Effective mass along ∇x from the ground state's density, in a hexagonal lattice with space group P6̄2m

In the infinite continuum, H = −∇² + (∇²√ρ)/√ρ has ground state √ρ, where

ρ = 1 − 0.06 C₁ − 0.2 C₂ − 0.15 C₃
C₁ = cos x + cos y + cos(x − y)
C₂ = [cos x + cos y + cos(x − y)] cos z
C₃ = sin(2x − y) − sin(x − 2y) − sin(x + y)

The coordinates are the phases of the reciprocal basis vectors, in which ∇² = ∂x² + ∂x∂y + ∂y² + 1.5∂z². For small k along ∇x the lowest band is φ|k|². Bound φ = m/m*, which is also a mean-field condensate's superfluid fraction at this density.

Bounds are rounded outwards (lower ones down, upper ones up). Percentages come from the printed numbers.

For periodic u, the state √ρ exp(iκ(x + u)) has energy κ²J, where J = ⟨ρ|∇(x + u)|²⟩ is a mean over the cell. The best u is exact to order κ², so φ = min J. Subdividing the cell proves 0.21 ≤ ρ ≤ 1.49, so φ ≥ 0.21. By Cauchy–Schwarz, any conserved current also gives a lower bound. A uniform one gives φ ≥ 1/⟨1/ρ⟩ ≥ 0.91. At fixed x, ρ averages to 1 − 0.06 cos x, so the best u(x) gives the harmonic mean of that, φ ≤ 0.999.

Any u has a residual r = ∇·ρ∇(x + u), and correcting it would lower J by exactly ⟨r (−∇·ρ∇)⁻¹ r⟩. Replacing ρ there by its extremes puts the minimum between J − R/0.21 and J − R/1.49, where R = ⟨r (−∇²)⁻¹ r⟩. These 28 waves are needed, with −∇²f = tf:

wave | t | mean square
f₁ = sin x | 1 | 1/2
f₂ = sin y + sin(x − y) | 1 | 1
f₃ = sin x cos z | 2.5 | 1/4
f₄ = sin y cos z + sin(x − y) cos z | 2.5 | 1/2
f₅ = cos(2x − y) − cos(x + y) | 3 | 1
f₆ = cos y − cos(x − y) | 1 | 1
f₇ = cos y cos z − cos(x − y) cos z | 2.5 | 1/2
f₈ = sin(2x − y) + sin(x + y) | 3 | 1
f₉ = sin 2x | 4 | 1/2
f₁₀ = cos 2y − cos(2x − 2y) | 4 | 1
f₁₁ = sin 2y + sin(2x − 2y) | 4 | 1
f₁₂ = sin(2x − y) cos z + sin(x + y) cos z | 4.5 | 1/2
f₁₃ = sin 2x cos z | 5.5 | 1/4
f₁₄ = cos 2y cos z − cos(2x − 2y) cos z | 5.5 | 1/2
f₁₅ = sin 2y cos z + sin(2x − 2y) cos z | 5.5 | 1/2
f₁₆ = cos(3x − y) − cos(2x + y) | 7 | 1
f₁₇ = cos(3x − 2y) − cos(x + 2y) | 7 | 1
f₁₈ = sin x cos 2z | 7 | 1/4
f₁₉ = sin y cos 2z + sin(x − y) cos 2z | 7 | 1/2
f₂₀ = cos(3x − y) cos z − cos(2x + y) cos z | 8.5 | 1/2
f₂₁ = cos(3x − 2y) cos z − cos(x + 2y) cos z | 8.5 | 1/2
f₂₂ = cos(2x − 3y) cos z − cos(x − 3y) cos z | 8.5 | 1/2
f₂₃ = sin 3x | 9 | 1/2
f₂₄ = sin 3y + sin(3x − 3y) | 9 | 1
f₂₅ = sin(2x − y) cos 2z + sin(x + y) cos 2z | 9 | 1/2
f₂₆ = sin 2x cos 2z | 10 | 1/4
f₂₇ = sin 2y cos 2z + sin(2x − 2y) cos 2z | 10 | 1/2
f₂₈ = sin(4x − 2y) + sin(2x + 2y) | 12 | 1

∇x·∇C₁ = −f₁ − 0.5 f₂, ∇x·∇C₂ = −f₃ − 0.5 f₄ and ∇x·∇C₃ = 1.5 f₅. So u = 0 has r = 0.06 f₁ + 0.03 f₂ + 0.2 f₃ + 0.1 f₄ − 0.225 f₅ and R = 0.06²×(1/2)/1 + 0.03²×1/1 + 0.2²×(1/4)/2.5 + 0.1²×(1/2)/2.5 + 0.225²×1/3 ≈ 0.02558, giving 0.878 ≤ φ ≤ 0.983, which gains nothing from below. Next vary u in f₁, f₃, f₄ and f₅.

−∇·(C₁∇f₁) = (1/4) f₂ + (3/4) f₈ + f₉
−∇·(C₂∇f₁) = (1/4) f₄ + (3/4) f₁₂ + f₁₃
−∇·(C₃∇f₁) = (1/4) f₆ − (1/2) f₁₀ − (5/4) f₁₆
−∇·(C₁∇f₃) = f₄ + (3/2) f₁₂ + (7/4) f₁₃
−∇·(C₂∇f₃) = (1/8) f₂ + (3/8) f₈ + (1/2) f₉ + (7/8) f₁₉ + (9/8) f₂₅ + (5/4) f₂₆
−∇·(C₃∇f₃) = −(1/2) f₇ − (5/4) f₁₄ − 2 f₂₀
−∇·(C₁∇f₄) = 2 f₃ − f₄ + (3/2) f₁₂ + (7/4) f₁₅
−∇·(C₂∇f₄) = (1/4) f₁ − (1/8) f₂ + (3/8) f₈ + (1/2) f₁₁ + (7/4) f₁₈ − (7/8) f₁₉ + (9/8) f₂₅ + (5/4) f₂₇
−∇·(C₃∇f₄) = −(1/2) f₇ − (5/4) f₁₄ − 2 f₂₁ + 2 f₂₂
−∇·(C₁∇f₅) = −(3/4) f₆ − (3/2) f₁₀ + (9/4) f₁₆ + (9/4) f₁₇
−∇·(C₂∇f₅) = −(3/4) f₇ − (3/2) f₁₄ + (9/4) f₂₀ + (9/4) f₂₁
−∇·(C₃∇f₅) = (3/4) f₈ − (9/2) f₂₃ − (9/4) f₂₄ + 3 f₂₈

With coefficients c₁, c₃, c₄ and c₅, J = 1 − 0.06 c₁ − 0.1 c₃ − 0.1 c₄ + 0.45 c₅ + 0.5 c₁² − 0.05 c₁c₄ + 0.625 c₃² − 0.06 c₃c₄ + 1.28 c₄² + 3 c₅². Near its minimum, u = 0.062 f₁ + 0.082 f₃ + 0.042 f₄ − 0.075 f₅ has J ≈ 0.97505 and
r = 0.0001 f₁ + 0.03193 f₂ + 0.00004 f₃ + 0.0005 f₄ + 0.0057 f₆ + 0.00195 f₇ + 0.0036525 f₈ + 0.01192 f₉ + 0.0021 f₁₀ + 0.0042 f₁₁ + 0.02046 f₁₂ + 0.02101 f₁₃ − 0.00075 f₁₄ + 0.00441 f₁₅ − 0.02175 f₁₆ − 0.010125 f₁₇ + 0.0147 f₁₈ + 0.007 f₁₉ − 0.05835 f₂₀ − 0.04635 f₂₁ + 0.0126 f₂₂ + 0.050625 f₂₃ + 0.0253125 f₂₄ + 0.0279 f₂₅ + 0.0205 f₂₆ + 0.0105 f₂₇ − 0.03375 f₂₈.
Then R ≈ 0.00195 (its largest parts being 52% from f₂, 10% from f₂₀ and 7.3% from f₂₃), so 0.9657 ≤ φ ≤ 0.9738. The best u has the symmetry of ∇x·∇ρ, and all such waves up to a cutoff give:

symmetrized waves in u | J ≤ | φ ≥ | φ ≤ | width/(1 − φ) | time
8 with t ≤ 3 | 0.9740 | 0.9693 | 0.9734 | 15% | 1 ms
25 with t ≤ 7 | 0.9737 | 0.9700 | 0.9732 | 12% | 1 ms
56 with t ≤ 13 | 0.97287 | 0.97259 | 0.97284 | 0.92% | 1 ms
125 with t ≤ 22.5 | 0.972803 | 0.972777 | 0.972799 | 0.081% | 3 ms
279 with t ≤ 40.5 | 0.9727959 | 0.9727941 | 0.9727957 | 0.0059% | 9 ms
545 with t ≤ 64 | 0.97279540 | 0.97279529 | 0.97279539 | 0.00037% | 42 ms

So 1.02796539 ≤ m*/m ≤ 1.02796551. Second order in ρ − 1 gives 1 − 0.02558, which is provably too high, by about 6.0% of 1 − φ. Along ∇z, φ lies in [0.9799, 0.9800], so that direction is lighter.

Changing the modulation gives:

ρ | second order | certified φ
1 − 0.03 C₁ − 0.1 C₂ − 0.075 C₃ | 0.9936 | [0.9934, 0.9935]
1 − 0.2 C₂ − 0.15 C₃ | 0.9771 | [0.9763, 0.9764]
1 − 0.06 C₁ − 0.15 C₃ | 0.9804 | [0.9798, 0.9799]
1 − 0.06 C₁ − 0.2 C₂ | 0.9913 | [0.9905, 0.9906]